A parabolic quantum dot with Rashba coupling in a magnetic field

An electron in the continuum plane has H = ½π² + 4.5r² + 1.5(σ_xπ_y − σ_yπ_x) + σ_z, with π = p + 1.25(−y, x) for a field B = 2.5, Pauli matrices σ and ħ = m = e = 1. Enclose E, the second level with J = L_z + σ_z/2 = −3/2.

Bounds, including intermediate ones, are rounded outwards (lower ones down, upper ones up). Relative gaps and percentages come from the printed numbers.

The Fock–Darwin frequencies are Ω = √(9 + 1.5625) = 3.25 and Ω ± B/2 = 4.5 and 2. With n₊ and n₋ circular quanta, L_z = n₊ − n₋ and the energy is 3.25 + 4.5n₊ + 2n₋ + σ_z. The coupling raises n₊ while turning ↑ to ↓, with the squared element (1.5·4.5)²(n₊ + 1)/3.25 = (729/52)(n₊ + 1), and raises n₋ while turning ↓ to ↑, with (36/13)(n₋ + 1). The sector is a chain with energies aᵢ and bonds bᵢ from i to i + 1:
i | n₊, n₋, spin | aᵢ | bᵢ²
0 | 0, 1, ↓ | 4.25 | 72/13
1 | 0, 2, ↑ | 8.25 | 729/52
2 | 1, 2, ↓ | 10.75 | 108/13
3 | 1, 3, ↑ | 14.75 | 729/26
4 | 2, 3, ↓ | 17.25 | 144/13
5 | 2, 4, ↑ | 21.25 | 2187/52
6 | 3, 4, ↓ | 23.75 | 180/13
7 | 3, 5, ↑ | 27.75 | 729/13
8 | 4, 5, ↓ | 30.25 | 216/13
9 | 4, 6, ↑ | 34.25 | 3645/52

Cutting the chain gives upper bounds. For lower bounds, Cauchy–Schwarz trades each bond b of the tail for shifts −w and −b²/w of its two sites. If the tail then stays above ε, there are at most as many levels below ε as negative pivots dᵢ = aᵢ − ε − bᵢ²/dᵢ₊₁.

Keep 4 sites, with w alternating between 2.8 and 0.94 from b₃ on. Site 4 becomes 17.25 − 0.94 − (729/26)/2.8 ≥ 6.29, and site 5 becomes 21.25 − 2.8 − (144/13)/0.94 ≥ 6.66. Every two sites these rise by 1.5 and 3.6. At ε = 6.28:
  d₃ = 8.47 − 2.8 ≈ 5.67
  d₂ = 4.47 − (108/13)/5.67 ≈ 3.0048
  d₁ = 1.97 − (729/52)/3.0048 ≈ −2.6956
  d₀ = −2.03 + (72/13)/2.6956 ≈ 0.025
With one negative pivot, E ≥ 6.28. The plain cut at ε = 6.47 has
  d₃ = 8.28
  d₂ = 4.28 − (108/13)/8.28 ≈ 3.27666
  d₁ = 1.78 − (729/52)/3.27666 ≈ −2.4985
  d₀ = −2.22 + (72/13)/2.4985 ≈ −0.0033
With two negative pivots, E ≤ 6.47.

Keep 8 sites, with w alternating between 2.5 and 0.66 from b₇ on. Site 8 becomes 30.25 − 0.66 − (729/13)/2.5 ≥ 7.159230, and site 9 becomes 34.25 − 2.5 − (216/13)/0.66 ≥ 6.575174. Every two sites these rise by 0.89 and 2.3. At ε = 6.289097:
  d₇ = 21.460903 − 2.5 ≈ 18.9609
  d₆ = 17.460903 − (180/13)/18.9609 ≈ 16.730655
  d₅ = 14.960903 − (2187/52)/16.730655 ≈ 12.447093
  d₄ = 10.960903 − (144/13)/12.447093 ≈ 10.0709825
  d₃ = 8.460903 − (729/26)/10.0709825 ≈ 5.67681897
  d₂ = 4.460903 − (108/13)/5.67681897 ≈ 2.99746153
  d₁ = 1.960903 − (729/52)/2.99746153 ≈ −2.71613143
  d₀ = −2.039097 + (72/13)/2.71613143 ≈ 0.0000022
With one negative pivot, E ≥ 6.289097. The plain cut at ε = 6.289121 has
  d₇ = 21.460879
  d₆ = 17.460879 − (180/13)/21.46 ≈ 16.8157
  d₅ = 14.960879 − (2187/52)/16.8157 ≈ 12.459782
  d₄ = 10.960879 − (144/13)/12.459782 ≈ 10.0718648
  d₃ = 8.460879 − (729/26)/10.0718648 ≈ 5.67703886
  d₂ = 4.460879 − (108/13)/5.67703886 ≈ 2.99749421
  d₁ = 1.960879 − (729/52)/2.99749421 ≈ −2.7161044
  d₀ = −2.039121 + (72/13)/2.7161044 ≈ −0.0000015
With two negative pivots, E ≤ 6.289121.

In exact arithmetic, with gaps relative to the oscillator energy 3.25:
sites | first w | lower | upper | relative gap | seconds
2 | 5.3 | 5.8 | 9.4 | 1.1 | 0.04
3 | 1.6 | 6.23 | 6.83 | 0.18 | 0.04
4 | 2.8 | 6.28 | 6.47 | 0.058 | 0.04
5 | 0.9 | 6.288 | 6.310 | 0.0068 | 0.04
6 | 2.6 | 6.2889 | 6.2928 | 0.0012 | 0.04
8 | 2.5 | 6.289097 | 6.289121 | 7.4e-6 | 0.04
10 | 2.4 | 6.289098654 | 6.289098714 | 1.8e-8 | 0.04

The eigenstate's weights on sites 0 to 7 are about 0.3017, 0.2265, 0.3534, 0.0911, 0.0252, 0.0018, 2.7e-4 and 1.0e-5 (uncertified). They give ⟨σ_z⟩ ≈ −0.361. Second-order perturbation theory from site 1 gives 8.25 + (72/13)/4 − (729/52)/2.5 ≈ 4.027, which is below the best lower bound by 70% of 3.25.

The lowest level at six values of J:
J | without the coupling | lower | upper
3/2 | 8.75 | 4.41582 | 4.41583
1/2 | 4.25 | 1.41055 | 1.41056
−1/2 | 2.25 | 1.29792 | 1.29793
−3/2 | 4.25 | 2.70982 | 2.70983
−5/2 | 6.25 | 4.23915 | 4.23917
−7/2 | 8.25 | 5.83391 | 5.83392
Of these, J = −1/2 is the lowest. Any other J has n₊ ≥ 2 or n₋ ≥ 4, so its quanta carry at least 8. Completing squares with a share 0.6 of that energy absorbs the coupling, and leaves at least 3.25 + 0.4·8 + min(1 − (81/26)/0.6, −1 − (18/13)/0.6) ≥ 2.257, so J = −1/2 is the ground state.